Closed-form bounds for a C₁₄H₁₄ non-Kekulé diradical with one hexagon in the Hubbard model

The molecule is C₁₄H₁₄, with the SMILES [CH2]C1=CC(=C(C=C)C=C)C=C([CH2])C1=C. Its 14 carbons, numbered in that order, have one π orbital each, and the 14 bonds are 1–2–…–7, 8–9, 10–11–12, 13–14, 2–13, 4–10, 5–8 and 11–13. The Hamiltonian is H = −t Σ hᵢⱼ + U Σ nᵢ↑nᵢ↓, where hᵢⱼ = Σσ (c†ᵢσ cⱼσ + h.c.) hops along a bond. Here t = 1 and U = 8, so energies are in units of t.

We bracket E₀, the lowest energy of this finite lattice model with 14 π electrons, from the bond graph and its spectrum. Working figures are rounded, while bounds come from interval arithmetic.

Bounds are rounded outwards (lower ones down, upper ones up), and working figures to the nearest. Gaps and percentages come from the printed bounds, and a percentage after “at least” is rounded down.

The graph is bipartite, with the eight atoms 1, 3, 5, 7, 9, 10, 12 and 13 on one sublattice and six on the other, so by Lieb's theorem the ground state has spin 1. Its adjacency matrix A has two zero eigenvalues, and the others are ±x, where y = x² solves y⁶ − 14y⁵ + 72y⁴ − 172y³ + 199y² − 102y + 16 = 0. So x = 2.358, 1.932, 1.414, 1.199, 1 and 0.518. Dropping the repulsion gives E₀ ≥ −2Σx ≥ −16.843.

At half filling the repulsion equals 4Σ(nᵢ − 1)². Shared equally among each atom's bonds, it leaves 14 dimers, whose lowest states are singlets at w/2 − √(w²/4 + 4), with w the mean of 8/degree over the two ends.

degrees | bonds | w | energy ≥
1 and 2 | 2 | 6 | −0.6056
1 and 3 | 3 | 16/3 | −0.6667
2 and 3 | 6 | 10/3 | −0.9368
3 and 3 | 3 | 8/3 | −1.0704

These add up to −12.0433. Give each atom all of its repulsion and half of each hop. Its d neighbours act as one orbital with hopping √d/2, so that star's lowest energy is 2 − √(4 + d). With five of degree 1, four of degree 2 and five of degree 3, E₀ ≥ −5×0.2361 − 4×0.4495 − 5×0.6458 = −6.2075.

Langer and Mattis's bound splits H − 28 by spin, into two copies of Tσ + 2Σsᵢ(nᵢσ − ½), where Tσ is one spin's hopping and sᵢ = 2nᵢ,−σ − 1 = ±1 is conserved. With s the diagonal matrix of those signs, each is at least −½tr√(A² + 4 − 2(As + sA)). Changing sign on one sublattice reverses only the last term, so by concavity it can be dropped:
E₀ ≥ 28 − tr√(A² + 4) ≈ 28 − 2(3.092 + 2.781 + 2.449 + 2.332 + 2.236 + 2.066) − 2×2 = −5.912, and the certified bound is E₀ ≥ −5.913.

For upper bounds, let the two spins fill the negative levels of −A with opposite staggered potentials ±Δ. At Δ = 3.8, with ω = √(x² + Δ²), each eigenvalue ±x contributes −x²/ω to the hopping energy and Δ/ω to the total staggered moment.

x | eigenvalues | ω | x²/ω | Δ/ω
2.358 | 2 | 4.472 | 1.243 | 0.850
1.932 | 2 | 4.263 | 0.876 | 0.891
1.414 | 2 | 4.055 | 0.493 | 0.937
1.199 | 2 | 3.985 | 0.361 | 0.954
1.000 | 2 | 3.929 | 0.255 | 0.967
0.518 | 2 | 3.835 | 0.070 | 0.991
0.000 | 2 | 3.800 | 0.000 | 1.000

The hopping energy is −6.596, and the moment per atom is m = 0.9414. Each atom's double occupancy is (1 − mᵢ²)/4, and uneven moments only lower the total, so this spin-density wave's repulsion is at most 28(1 − m²) ≈ 3.185, and E₀ ≤ −3.410. A self-consistent unrestricted determinant reaches −3.427, with |n↑ − n↓| = 0.97 (1, 7, 9, 12, 14), 0.94 (3, 6, 8, 10) and 0.91 (2, 4, 5, 11, 13) on the atoms in brackets.

A product of singlets puts the six-electron ground state on the hexagon {2, 3, 4, 10, 11, 13} (at most −2.0481) and the two-electron one on 6–7 and 8–9 (4 − √20 = −0.4721 each), and leaves one electron on each of atoms 1, 5, 12 and 14. The other six bonds average to zero, so E₀ ≤ −2.992.

With the unrestricted determinant, −5.913 ≤ E₀ ≤ −3.427, a gap of 73% of that state's binding energy from separate atoms. A matrix-product state of bond dimension 200 reaches −4.458, so at least 41% of that gap is on the upper side. The ground state is also a trial state at any other U′, with energy E₀ + (U′ − 8)D, where D = Σ⟨nᵢ↑nᵢ↓⟩. Langer and Mattis's bound is −9.142 at U′ = 4 and −2.908 at U′ = 18.5, so (−2.908 + 4.458)/10.5 ≤ D ≤ (−4.458 + 9.142)/4. The mean double occupancy D/14 therefore lies between 0.010 and 0.084.